A bulk donor with Weyl spin–orbit coupling, in a Zeeman field

In effective atomic units, H = ½p² + 1.5σ·p − ½σ_z − 1/r, with Pauli matrices σ. Enclose E, the lowest level with J_z = L_z + σ_z/2 = 1/2, in the 3D continuum.

Bounds are rounded outwards (lower ones down, upper ones up), and each ε up to which W ≥ 0 is proved is rounded down. Gaps and percentages come from the printed numbers.

Without the attraction, H₀ has the lowest band ½p² − √((1.5p_x)² + (1.5p_y)² + (1.5p_z − 0.5)²). At its minimum the spin lies along the field, and the energy is E₀ = −1.5²/2 − 0.5 = −1.625.

Absorbing the coupling into a matrix gauge field costs at most (2.25 + 2.25 + 2.25)/2, so the diamagnetic inequality gives E ≥ −0.5 − 3.375 − 0.5 = −4.375. Giving 0.195p² to the attraction puts its lowest level in this sector, n = 1, at −0.5/0.39. Then the band of H₀ − 0.195p² starts at −1.5²/1.22 − 0.5 = −143/61. Together, E ≥ −3.6264. From above, the trial function e^(−λr) with nℓ, m, spin = 1s, 0, ↑ has ⟨H⟩ = 0.5λ² − λ − 0.5, and λ = 1 gives E ≤ −1.

To prove E ≥ ε, show that H − ε has no negative eigenvalue. For a share t of the kinetic energy, write H − ε = [t(p² + λ²)/2 − 1/r] + W. The bracket is diagonal in the Sturmians, which are Coulomb functions with the common exponent λ and ⟨1/r⟩ = 1, here times i^ℓ. Its entries are tλn − 1, with n = radial nodes + ℓ + 1, so only the first few are negative. If W ≥ 0, then W ≥ WP(PWP)⁻¹PW for any projector P (Aronszajn), and with P on a few Sturmians that leaves a finite matrix. For one function φ, with w = ⟨s, Wφ⟩ on each Sturmian s, the determinant changes sign, so that one negative eigenvalue is lifted, if ⟨φ, Wφ⟩ + Σw²/(tλn − 1) < 0. Sturmians left out of a table have w = 0.

Take t = 0.34, λ = 2.2 and ε = −3.03. Then the band of H₀ − 0.17p² starts at −1.5²/1.32 − 0.5 = −97/44. That is at least ε + tλ²/2 = −2.2072, so W ≥ 0. For the single Sturmian φ with nℓ, m, spin = 1s, 0, ↑,
  Wφ = [1.452/r + 0.61 + 1.5σ·p − ½σ_z]φ.
The table has each operator's element between s and φ at λ = 1. By scaling, w is their sum with the weights 0.61/2.2 ≈ 0.27727, 1.5 and −0.5/2.2 ≈ −0.22727, plus 1.452 for s = φ.
s (nℓ, m, spin) | overlap | σ·p | σ_z | w | tλn − 1 | w²/(tλn − 1)
1s, 0, ↑ | 1 | 0 | 1 | 1.502 | −0.252 | −8.952
2s, 0, ↑ | −√2/2 | 0 | −√2/2 | −0.03536 | 0.496 | 0.0025
2p, 1, ↓ | 0 | −1 | 0 | −1.500 | 0.496 | 4.536
2p, 0, ↑ | 0 | √2/2 | 0 | 1.061 | 0.496 | 2.270
The last column and ⟨φ, Wφ⟩ = 1.502 add up to −0.64 < 0. That lifts the bracket's only negative entry, so E ≥ −3.03.

A mixture φ = Σ c·s does better, at t = 0.3, λ = 2 and ε = −2.76. Then the band of H₀ − 0.15p² starts at −1.5²/1.4 − 0.5 = −59/28. That covers ε + tλ²/2 = −2.16. With ⟨X⟩ for ⟨s, Xφ⟩ at λ = 2,
  w = ⟨s, Wφ⟩ = 1.4·n·c + 0.76⟨1⟩ + 1.5⟨σ·p⟩ − 0.5⟨σ_z⟩.
s (nℓ, m, spin) | c | ⟨1⟩ | ⟨σ·p⟩ | ⟨σ_z⟩ | w | tλn − 1 | w²/(tλn − 1)
1s, 0, ↑ | 20 | 10.000 | −11.243 | 10.000 | 13.736 | −0.4 | −471.69
2s, 0, ↑ | 0 | −7.0711 | 0 | −7.0711 | −1.8385 | 0.2 | 16.900
2p, 1, ↓ | 7 | 7.0000 | −20.000 | −7.0000 | −1.5800 | 0.2 | 12.482
2p, 0, ↑ | −6 | −6.00000 | 14.1421 | −6.00000 | 2.8532 | 0.2 | 40.704
3s, 0, ↑ | 0 | 0 | 6.4909 | 0 | 9.7364 | 0.8 | 118.50
3p, 1, ↓ | 0 | −3.5000 | 0 | 3.5000 | −4.4100 | 0.8 | 24.310
3p, 0, ↑ | 0 | 3.0000 | 0 | 3.0000 | 0.78000 | 0.8 | 0.761
3d, 1, ↓ | 0 | 0 | 1.4853 | 0 | 2.2280 | 0.8 | 6.2050
3d, 0, ↑ | 0 | 0 | −1.2127 | 0 | −1.8191 | 0.8 | 4.1364
Here Σ cw = 246.5 and the last column sums to −247.7. Their total is negative, so E ≥ −2.76.

Now P takes all Sturmians with n ≤ N. The upper bound is Rayleigh–Ritz's in the same shells, with its own λ, and both are checked in interval arithmetic.
N | functions | λ | t | lower | upper | gap/binding | seconds, given λ
1 | 1 | 2.2 | 0.34 | −3.03 | −1.0 | 2.1 | 0.009
2 | 4 | 2.2 | 0.27 | −2.73 | −2.42 | 0.32 | 0.009
3 | 9 | 2.2 | 0.25 | −2.629 | −2.538 | 0.095 | 0.009
5 | 25 | 2.2 | 0.24 | −2.5850 | −2.5805 | 0.0047 | 0.01
7 | 49 | 2.2 | 0.24 | −2.582718 | −2.582524 | 2.0e-4 | 0.01
10 | 100 | 2.2 | 0.24 | −2.58262266 | −2.58262099 | 1.7e-6 | 0.02
14 | 196 | 2.2 | 0.24 | −2.5826218717 | −2.5826218688 | 3.0e-9 | 0.04
The binding energy obeys 0.9576218688 ≤ E₀ − E ≤ 0.9576218717, and relative gaps use its lower end. The earlier lower bounds fall short of the best upper one by 187% (diamagnetic inequality), 109% (shared kinetic energy), 47% (one-function projection) and 19% (mixture).

Perturbation theory from −1/2 adds −0.5 at first order, and −3.375 (ℓ = 1) at second order. Its total, −4.38, is below the best lower bound by 188% of the binding energy.

Keeping only the lowest angular momenta, at N = 7 and the same λ, with t searched afresh:
max ℓ | its weight in ψ at N = 14 (uncertified) | lower | upper
0 | 0.57882 | −3.01 | −0.9
1 | 0.39439 | −2.621 | −2.545
2 | 0.02568 | −2.5839 | −2.5808
3 | 0.00107 | −2.58274 | −2.58246
4 | 3.6e-5 | −2.582719 | −2.582522

At N = 7 and λ = 2.2, a small t leaves more Sturmians with tλn < 1, and a large t makes W ≥ 0 fail sooner:
t | 1/(tλ) | W ≥ 0 is proved up to ε = | lower
0.02 | 22.7 | −1.6964 | none found
0.06 | 7.58 | −1.8421 | −2.641
0.1 | 4.55 | −1.9920 | −2.58357
0.24 | 1.89 | −2.5611 | −2.582718
0.47 | 0.967 | −3.7601 | −3.77

The best Ritz function's moments (uncertified), with the first trial's in brackets, are ⟨1/r⟩ ≈ 1.58 (1.00), ⟨r⟩ ≈ 0.893 (1.50), ⟨σ·p⟩ ≈ −1.91 (0) and ⟨σ_z⟩ ≈ 0.719 (1.00).

Other levels, bounded the same way:
sector | level | lower | upper | level − E ≥ | ≤
J_z = −1/2 | 1 | −2.21038 | −2.21035 | 0.37224 | 0.37228
J_z = 3/2 | 1 | −1.98757 | −1.98756 | 0.59505 | 0.59507
J_z = −3/2 | 1 | −1.85367 | −1.85366 | 0.72895 | 0.72897

Varying the Zeeman field:
Zeeman field | E₀ | binding at least | at most
0 | −1.125 | 1.15714 | 1.15715
0.25 | −1.375 | 1.04024 | 1.04025
0.5 | −1.625 | 0.95762 | 0.95763
1 | −2.125 | 0.84987 | 0.84988
2 | −3.125 | 0.73771 | 0.73773